Slowest relaxation of a stirred mixture of 3 species

N particles react by
2A ⇌ A + C, k = 6 forward, 2 back
A + B ⇌ A + C, k = 6 forward, 2 back
A + C ⇌ 2B, k = 3 forward, 9 back
A + C ⇌ B + C, k = 2 forward, 2 back
2B ⇌ 2C, k = 9 forward, 1 back
at rates k·nn′/N, or k·n(n − 1)/N for like reactants. Bound the master equation's least nonzero decay rate Δ, over all compositions, as N → ∞.

All bounds are rounded outwards (lower ones down, upper ones up). The percentage width comes from the printed bounds.

Write dp/dt = −Hp/N. Detailed balance holds at A:B:C = 1:1:3, so H is similar to a sum of positive terms hᵢⱼ, one for each pair of particles. Two particles: H = [[12,0,−2,0,0,0], [0,6,−2,0,0,0], [−12,−6,9,−18,−2,0], [0,0,−3,36,0,−2], [0,0,−2,0,2,0], [0,0,0,−18,0,2]] on AA,AB,AC,BB,BC,CC. So a pair term has norm at most 38.871.

Upper bounds. The fractions obey a′ = −6a² − 3ac + 9b² + 2bc, b′ = −6ab + 10ac − 36b² − 2bc + 2c², c′ = 6a² + 6ab − 7ac + 27b² − 2c². Near an equilibrium, linear observables are eigenfunctions up to an error of order 1/√N, so each nonzero eigenvalue x of the linearized dynamics is at least Δ. Its matrix is minus the Jacobian. For example, by composition A:B:C,
1:1:3 has [[21,−24,1], [−24,84,−20], [3,−60,19]]/5, x(5x² − 124x + 396) = 0, so Δ ≤ (62 − 2√466)/5 ≤ 3.7652.

Lower bounds. H² sums products of pair terms that coincide (≥ 0), share one particle (T) or are disjoint (R ≥ 0). If T + tR ≥ κH for n particles and some fixed t, averaging over the n-subsets of N particles gives T + tR(n − 3)/(N − 3) ≥ κH(N − 2)/(n − 2). For large N the left side is at most H², so Δ ≥ κ/(n − 2). For n = 3, κ is the least generalized eigenvalue away from the zero mode. On the class of connected states on which H acts:
AAA,AAB,AAC,ABB,ABC,ACC,BBB,BBC,BCC,CCC: H = [[36,0,−4,0,0,0,0,0,0,0], [0,24,−4,0,−2,0,0,0,0,0], [−36,−12,30,−18,−2,−4,0,0,0,0], [0,0,−6,48,−2,−2,0,0,0,0], [0,−12,−4,−12,17,−4,−54,−4,0,0], [0,0,−12,−18,−6,20,0,−18,−4,0], [0,0,0,0,−3,0,108,0,−2,0], [0,0,0,0,−2,−6,0,40,0,−6], [0,0,0,0,0,−4,−54,0,6,0], [0,0,0,0,0,0,0,−18,0,6]], T = [[936,24,−180,36,4,16,0,0,0,0], [72,384,−148,36,−36,24,0,0,0,0], [−1620,−444,738,−498,0,−108,108,44,8,0], [108,36,−166,990,−82,−28,0,36,8,0], [72,−216,0,−492,308,−24,−4320,−148,80,24], [432,216,−324,−252,−36,242,540,−246,−60,0], [0,0,12,0,−240,20,7776,0,−152,0], [0,0,44,108,−74,−82,0,422,12,−48], [0,0,24,72,120,−60,−4104,36,104,0], [0,0,0,0,36,0,0,−144,0,24]], κ = 0.7806
So Δ ≥ 0.780.

Lower bounds on Δ as n grows. Knabe's version uses only the n-particle gap ε and the pair term's norm, and the other columns are κ/(n − 2):
n | largest matrix | gap ε of H ≥ | Knabe (ε − 38.871)/(n − 2) | t = 0 | t = 1 | t = 100 | seconds
3 | 10 | 3.649 | none | 0.780 | 0.780 | 0.780 | 0.02
4 | 15 | 7.08 | none | 1.22 | 1.74 | 3.688 | 0.02
5 | 21 | 11.54 | none | 1.50 | 2.36 | 3.733 | 0.02
7 | 36 | 20.44 | none | 1.86 | 2.97 | 3.750 | 0.03
10 | 66 | 31.75 | none | 2.14 | 3.25 | 3.7569 | 0.04
15 | 136 | 50.51 | 0.895 | 2.30 | 3.43 | 3.7604 | 0.09
25 | 351 | 88.11 | 2.14 | 2.37 | 3.56 | 3.7625 | 0.7

So 3.7625 ≤ Δ ≤ 3.7652, a width of 0.072% of the upper bound. A worst state (uncertified) at n = 25, t = 100 has mean composition 22:19:59%, against 20:20:60% for the best equilibrium above.